Two strictly correlated electrons in a dot of 12 squares

In the continuous plane, the density ρ is constant on unit squares, listed with their lowest corners: A (1,0) 0.1, B (2,0) 0.1, C (3,0) 0.4, D (0,1) 0.1, E (1,1) 0.1, F (2,1) 0.1, G (3,1) 0.2, H (4,1) 0.1, J (5,1) 0.1, K (2,2) 0.2, L (3,2) 0.4, M (3,3) 0.1. Pairs at distance d repel with w = 1/d. V is the least mean repulsion of any plan, a joint distribution of the 2 positions with density ρ.

Bounds on V are rounded outwards (lower ones down, upper ones up). Gaps come from the printed numbers.

With ∫rρ = (6.2, 3.2) and ∫r²ρ ≈ 28.53, the mean d² of a pair is at most about 2(28.53 − 48.68/2) = 8.38, which would need a fixed centre of mass. As w is falling and convex in d², V ≥ 0.345.

A plan on cell centres becomes a continuous one, with the same distances, when all particles slide together across their cells. This one gives V ≤ 0.420:
probability | cells | d² | repulsion, rounded
0.1 | AL | 8 | 0.354
0.1 | BL | 5 | 0.447
0.2 | CK | 5 | 0.447
0.2 | CL | 4 | 0.500
0.1 | DG | 9 | 0.333
0.1 | EH | 9 | 0.333
0.1 | FJ | 9 | 0.333
0.1 | GM | 4 | 0.500

For a lower bound, take any plan and round each coordinate up or down at random, independently and without bias, to a mesh of spacing h. That adds a variance of h²/6 on average, so if w″ ≤ κ the repulsion rises by at most κh²/6 for each pair and axis, or κh²/3 in all. Lowering 1/d to (3c² − d²)/(2c³) for d < c makes κ = 2/c³. Whatever the plan, each cell's weight goes equally to its corners, giving node occupations m. So for any potential u on the nodes, the rounded plan costs at least the mesh bound, Σmu + min(repulsion − Σu), minimized over all their configurations. For h = 1 and c = 2.6, with an optimal u rounded:
y = 0, x = 1, 2, 3, 4: m = 0.025, 0.05, 0.125, 0.1; u = 0.035, 0.111, 0.15, 0.133
y = 1, x = 0, 1, 2, 3, 4, 5, 6: m = 0.025, 0.075, 0.1, 0.2, 0.175, 0.05, 0.025; u = 0, 0.074, 0.187, 0.257, 0.228, 0.11, 0.024
y = 2, x = 0, 1, 2, 3, 4, 5, 6: m = 0.025, 0.05, 0.1, 0.225, 0.175, 0.05, 0.025; u = 0.007, 0.081, 0.2, 0.285, 0.236, 0.122, 0.041
y = 3, x = 2, 3, 4: m = 0.05, 0.175, 0.125; u = 0.118, 0.176, 0.159
y = 4, x = 3, 4: m = 0.025, 0.025; u = 0.07, 0.053
Rounded down, Σmu is 0.3565 and the minimum is 0.0062, with particles at (1, 1) and (4, 2).

Finer meshes, with upper bounds from sliding plans across cells of side h (the best of which stands for V in gap/V), give
h | nodes | c | mesh bound | κh²/3, rounded up | V ≥ | V ≤ | gap/V | time
1 | 23 | 2.6 | 0.362 | 0.038 | 0.324 | 0.420 | 25% | 0.01 s
1/2 | 69 | 2.4 | 0.3801 | 0.0121 | 0.3680 | 0.3964 | 7.3% | 0.02 s
1/3 | 139 | 2.4 | 0.3830 | 0.0054 | 0.3776 | 0.3920 | 3.7% | 0.04 s
1/4 | 233 | 2.4 | 0.3835 | 0.0031 | 0.3804 | 0.3902 | 2.5% | 0.07 s
1/6 | 493 | 2.3 | 0.3860 | 0.0016 | 0.3844 | 0.3889 | 1.2% | 0.4 s
1/8 | 849 | 2.3 | 0.3862 | 0.0009 | 0.3853 | 0.3885 | 0.82% | 1 s

Averages over the finest plan (uncertified):
one electron in | its partner's position | distance
A, around (1.5, 0.5) | (3.6, 2.2) | 2.7
B, around (2.5, 0.5) | (3.7, 2.6) | 2.5
C, around (3.5, 0.5) | (3.0, 2.7) | 2.4
D, around (0.5, 1.5) | (3.5, 1.6) | 3.0
E, around (1.5, 1.5) | (4.1, 1.6) | 2.7
F, around (2.5, 1.5) | (5.1, 1.8) | 2.7
G, around (3.5, 1.5) | (1.6, 1.9) | 2.9
H, around (4.5, 1.5) | (2.0, 1.7) | 2.6
J, around (5.5, 1.5) | (2.7, 1.7) | 2.8
K, around (2.5, 2.5) | (4.0, 0.7) | 2.4
L, around (3.5, 2.5) | (2.7, 0.4) | 2.5
M, around (3.5, 3.5) | (3.2, 0.9) | 2.6